Traces of powers of H for six Pauli strings on two qubits

Each site has a spin ½ with Pauli matrices X, Y, Z, and a string is a product of these. From symmetries and four moments of the spectrum, bound the lowest eigenvalue E₀ of
  (a) H = 2Z₂ − 2Z₁X₂ − Y₁X₂ + 2X₁Z₂ − Z₁Z₂ + Z₁Y₂
  (b) H = Z₂ − 2Z₁X₂ − 2Y₁X₂ − X₁Z₂ + 2Z₁Z₂ − 3Z₁Y₂
  (c) H = −3Z₂ − 2Z₁X₂ − 2Y₁X₂ + X₁Z₂ + 3Z₁Z₂ − 2Z₁Y₂

Bounds are rounded outwards (lower ones down, upper ones up). Percentages come from the rounded numbers as printed.

(a) Let τ be the trace divided by 4, which picks out the constant term. Then τ(H) = 0 and τ(H²) = 4 + 4 + 1 + 4 + 1 + 1 = 15. The commuting pairs give
  2(2Z₂)(2X₁Z₂) = 8X₁
  2(2Z₂)(−Z₁Z₂) = −4Z₁
  2(−2Z₁X₂)(2X₁Z₂) = −8Y₁Y₂
  2(−Y₁X₂)(2X₁Z₂) = 4Z₁Y₂
  2(−Y₁X₂)(−Z₁Z₂) = 2X₁Y₂
  2(−Y₁X₂)(Z₁Y₂) = 2X₁Z₂
  2(2X₁Z₂)(Z₁Y₂) = −4Y₁X₂
so H² = 15 + 4Z₁Y₂ − 8Y₁Y₂ + 8X₁ − 4Z₁ + 2X₁Y₂ + 2X₁Z₂ − 4Y₁X₂. Pairing equal strings, τ(H³) = 4 + 2·2 + 4 = 12 and τ(H⁴) = 15² + 4² + 8² + 8² + 4² + 2² + 2² + 4² = 409.

By Samuelson's inequality, a value taken by a fraction w of a list is within √(variance·(1/w − 1)) of its mean. With w = 1/4, E₀ ≥ −√(15·3) = −3√5 ≥ −6.7083.

The same inequality holds for the spectrum of (H − 5/2)². For (H − a)², the mean is τ(H²) + a² and the variance is τ(H⁴) − τ(H²)² − 4aτ(H³) + 4a²τ(H²). Here the mean is 15 + 25/4 = 85/4 and the variance is 409 − 225 − 120 + 375 = 439. So (E₀ − 5/2)² ≤ 85/4 + √(439·3) = 85/4 + √1317, and E₀ ≥ −5.0856.

The best mixed state proportional to (H − b)² has as its energy the lower root of τ(H²)x² − τ(H³)x − τ(H²)². From 15x² − 12x − 225 = 0, E₀ ≤ −3.4935. To do better, take the state (unnormalized, with Z = 1 on ↑):
  |↑↑⟩ + 2|↑↓⟩ − |↓↑⟩ + 3|↓↓⟩ on sites 1 and 2, with ⟨Z₂⟩ = −11/15, ⟨X₁Z₂⟩ = −14/15, ⟨Y₁X₂⟩ = ⟨Z₁Y₂⟩ = 0, ⟨Z₁X₂⟩ = 2/3, ⟨Z₁Z₂⟩ = 1/3
This gives ⟨H⟩ = 2·(−11/15) − 2·(2/3) + 2·(−14/15) − 1/3 = −5.

Hence −5.0856 ≤ E₀ ≤ −5, a gap of 1.7% of the trial energy's depth below the spectrum's mean (at 0). Numerically (uncertified) E₀ ≈ −5.0183, so the lower bound has 79% of the slack.

(b) Here τ(H²) = 1 + 4 + 4 + 1 + 4 + 9 = 23. The commuting pairs give
  2(Z₂)(−X₁Z₂) = −2X₁
  2(Z₂)(2Z₁Z₂) = 4Z₁
  2(−2Z₁X₂)(−X₁Z₂) = 4Y₁Y₂
  2(−2Y₁X₂)(−X₁Z₂) = −4Z₁Y₂
  2(−2Y₁X₂)(2Z₁Z₂) = −8X₁Y₂
  2(−2Y₁X₂)(−3Z₁Y₂) = −12X₁Z₂
  2(−X₁Z₂)(−3Z₁Y₂) = −6Y₁X₂
so H² = 23 − 4Z₁Y₂ + 4Y₁Y₂ − 2X₁ + 4Z₁ − 8X₁Y₂ − 12X₁Z₂ − 6Y₁X₂. Pairing equal strings, τ(H³) = −2·(−6) + 12 − 3·(−4) = 36 and τ(H⁴) = 23² + 4² + 4² + 2² + 4² + 8² + 12² + 6² = 825.

With w = 1/4, E₀ ≥ −√(23·3) = −√69 ≥ −8.3067.

The same inequality holds for the spectrum of (H − 5/2)². Here the mean is 23 + 25/4 = 117/4 and the variance is 825 − 529 − 360 + 575 = 511. So (E₀ − 5/2)² ≤ 117/4 + √(511·3) = 117/4 + √1533, and E₀ ≥ −5.7707.

From 23x² − 36x − 529 = 0, E₀ ≤ −4.0766. To do better, take the state:
  (1 − 2i)|↑↑⟩ + 6|↑↓⟩ + 3i|↓↑⟩ + (1 − i)|↓↓⟩ on sites 1 and 2, with ⟨Z₂⟩ = ⟨X₁Z₂⟩ = −6/13, ⟨Y₁X₂⟩ = 19/26, ⟨Z₁X₂⟩ = 9/26, ⟨Z₁Y₂⟩ = 15/26, ⟨Z₁Z₂⟩ = −19/26
This gives ⟨H⟩ = −6/13 − 2·(9/26) − 2·(19/26) + 6/13 + 2·(−19/26) − 3·(15/26) = −139/26 ≤ −5.3461.

Hence −5.7707 ≤ E₀ ≤ −5.3461, a gap of 7.9% of the trial energy's depth below the spectrum's mean (at 0). Numerically E₀ ≈ −5.3936, so the lower bound has 89% of the slack.

(c) Here τ(H²) = 9 + 4 + 4 + 1 + 9 + 4 = 31. The commuting pairs give
  2(−3Z₂)(X₁Z₂) = −6X₁
  2(−3Z₂)(3Z₁Z₂) = −18Z₁
  2(−2Z₁X₂)(X₁Z₂) = −4Y₁Y₂
  2(−2Y₁X₂)(X₁Z₂) = 4Z₁Y₂
  2(−2Y₁X₂)(3Z₁Z₂) = −12X₁Y₂
  2(−2Y₁X₂)(−2Z₁Y₂) = −8X₁Z₂
  2(X₁Z₂)(−2Z₁Y₂) = 4Y₁X₂
so H² = 31 + 4Z₁Y₂ − 4Y₁Y₂ − 6X₁ − 18Z₁ − 12X₁Y₂ − 8X₁Z₂ + 4Y₁X₂. Pairing equal strings, τ(H³) = −2·4 − 8 − 2·4 = −24 and τ(H⁴) = 31² + 4² + 4² + 6² + 18² + 12² + 8² + 4² = 1577.

With w = 1/4, E₀ ≥ −√(31·3) = −√93 ≥ −9.6437.

The same inequality holds for the spectrum of (H − 5/2)². Here the mean is 31 + 25/4 = 149/4 and the variance is 1577 − 961 + 240 + 775 = 1631. So (E₀ − 5/2)² ≤ 149/4 + √(1631·3) = 149/4 + √4893, and E₀ ≥ −7.8538.

From 31x² + 24x − 961 = 0, E₀ ≤ −5.9683. To do better, take the state:
  2|↑↑⟩ + (1 + 2i)|↑↓⟩ − 6|↓↑⟩ + (1 + i)|↓↓⟩ on sites 1 and 2, with ⟨Z₂⟩ = 33/47, ⟨X₁Z₂⟩ = −30/47, ⟨Y₁X₂⟩ = 28/47, ⟨Z₁X₂⟩ = 16/47, ⟨Z₁Y₂⟩ = 20/47, ⟨Z₁Z₂⟩ = −35/47
This gives ⟨H⟩ = −3·(33/47) − 2·(16/47) − 2·(28/47) − 30/47 + 3·(−35/47) − 2·(20/47) = −362/47 ≤ −7.7021.

Hence −7.8538 ≤ E₀ ≤ −7.7021, a gap of 2.0% of the trial energy's depth below the spectrum's mean (at 0). Numerically E₀ ≈ −7.7721, so the lower bound has 54% of the slack.